Barta's bound for the XXZ model on a 13-site fragment of the triangular lattice

For 13 spins 1/2, H = Σ (−SᵢˣSⱼˣ − SᵢʸSⱼʸ − 0.5 SᵢᶻSⱼᶻ) over 22 bonds: the path 1–2–…–5, the path 9–10–…–13, 1–3, 3–5, 4–6, 4–7, 5–7, 5–8, 6–7, 6–9, 7–8, 7–9, 7–10, 8–10, 9–11, 11–13. Bound the lowest energy E with total Sᶻ = 1/2, and the step from E to the lowest energy with Sᶻ = 3/2.

Bounds are rounded outwards (lower ones down, upper ones up) unless marked “about”, and the stars' minima are rounded down. Errors and the step's range come from the printed bounds.

Every exchange element is −1/2, though the graph has odd loops, so E ≥ min Hψ/ψ for any ψ > 0 on the 1716 configurations with 6 spins down. If a counts antiparallel bonds, ψ = 1 has Hψ/ψ = −2.75 − 0.25a. As a is at most 16 and averages 22×2×6×7/(13×12) = 154/13, −6.75 ≤ E ≤ −5.711.

Take ψ = tᵃ with t = 1.06. Exchanging an antiparallel bond's spins adds −½t^(the change in a) to the diagonal energy. The worst configuration at each a:
a | configurations | down spins of the worst | Hψ/ψ
16 | 8 | {1,4,5,9,10,12} | 1.25 − ½(2 + 4t⁻¹ + 10t⁻²) ≥ −6.087
15 | 122 | {1,4,7,8,9,12} | 1 − ½(8 + 3t⁻¹ + 2t⁻² + 2t⁻³) ≥ −6.145
14 | 274 | {1,4,5,7,9,12} | 0.75 − ½(t² + 2t + 7 + 2t⁻¹ + t⁻² + t⁻³) ≥ −6.181
13 | 316 | {1,5,6,7,9,12} | 0.5 − ½(3t² + 2t + 6 + t⁻¹ + t⁻²) ≥ −6.163
12 | 297 | {1,3,4,9,10,11} | 0.25 − ½(t³ + 5t² + t + 4 + t⁻¹) ≥ −6.157
11 | 304 | {1,3,6,9,10,11} | −½(t⁴ + t³ + 4t² + 2t + 2 + t⁻²) ≥ −5.979
10 | 148 | {1,3,4,5,11,12} | −0.25 − ½(2t⁴ + 2t³ + 3t² + 2 + t⁻²) ≥ −5.834
9 | 144 | {1,2,6,7,9,10} | −0.5 − ½(2t⁴ + t³ + 4t² + 2t) ≥ −5.666
8 | 48 | {1,2,3,9,10,11} | −0.75 − ½(4t⁴ + 2t³ + 2t²) ≥ −5.590
7 | 34 | {3…7,9} | −1 − ½(2t⁴ + 2t³ + 3t²) ≥ −5.139
6 | 16 | {3…8} | −1.25 − ½(2t⁴ + 2t³ + 2t²) ≥ −4.828
5 | 4 | {1…6} | −1.5 − ½(t⁴ + 2t³ + t² + t) ≥ −4.415
4 | 1 | {1,2,3,11,12,13} | −1.75 − ½(4t⁴) ≥ −4.275
So E ≥ −6.181. Raising t worsens the row a = 13, and lowering it a = 14. Numerically, those values of a hold 24% and 26% of the true state's weight.

For comparison, a star of d bonds with Sᶻ = m has its lowest level at −Δ/4 − ½√((d+1)²/4 + (Δ² − 1)m²) if |m| ≤ (d − 1)/2, where Δ = −0.5 is the zz coupling. Its polarized states, at Δd/4, lie higher. H is half the sum of the stars of 2, 3, 4 and 6 bonds around every site, with the minima 0.125 − ½√(1.5² − 0.75×0.5²), 0.125 − 4/4, 0.125 − ½√(2.5² − 0.75×0.5²) and 0.125 − ½√(3.5² − 0.75×0.5²), so E ≥ ½(−4×0.594 − 2×0.875 − 6×1.107 − 1.612) = −6.19.

The eigenvector certifies −5.87975 ≤ E ≤ −5.87974. Barta's and Rayleigh's bounds, each optimized, with parameters counted after symmetry and errors relative to that upper end:
  tᵃ (1 parameter): −6.178 (5.1%) and −5.819 (1.0%)
  a factor per bond and site (11 parameters): −6.069 (3.2%) and −5.864 (0.27%)
  + pairs at distance 2 (18 parameters, 0.1 s): −5.918 (0.65%) and −5.87938 (0.0061%)
  + all pairs (20 parameters, 0.1 s): −5.904 (0.41%) and −5.87959 (0.0026%)
Rayleigh's best t is about 1.112, and at its unrounded value Barta's bound is about −6.5.

With 5 spins down, such functions give [−5.763, −5.73492]. So by them alone the step lies between −5.763 + 5.87959 = 0.11659 and −5.73492 + 5.904 = 0.16908. That sector's eigenvector certifies [−5.73505, −5.73504], and the two eigenvectors narrow the difference to [0.14469, 0.14471].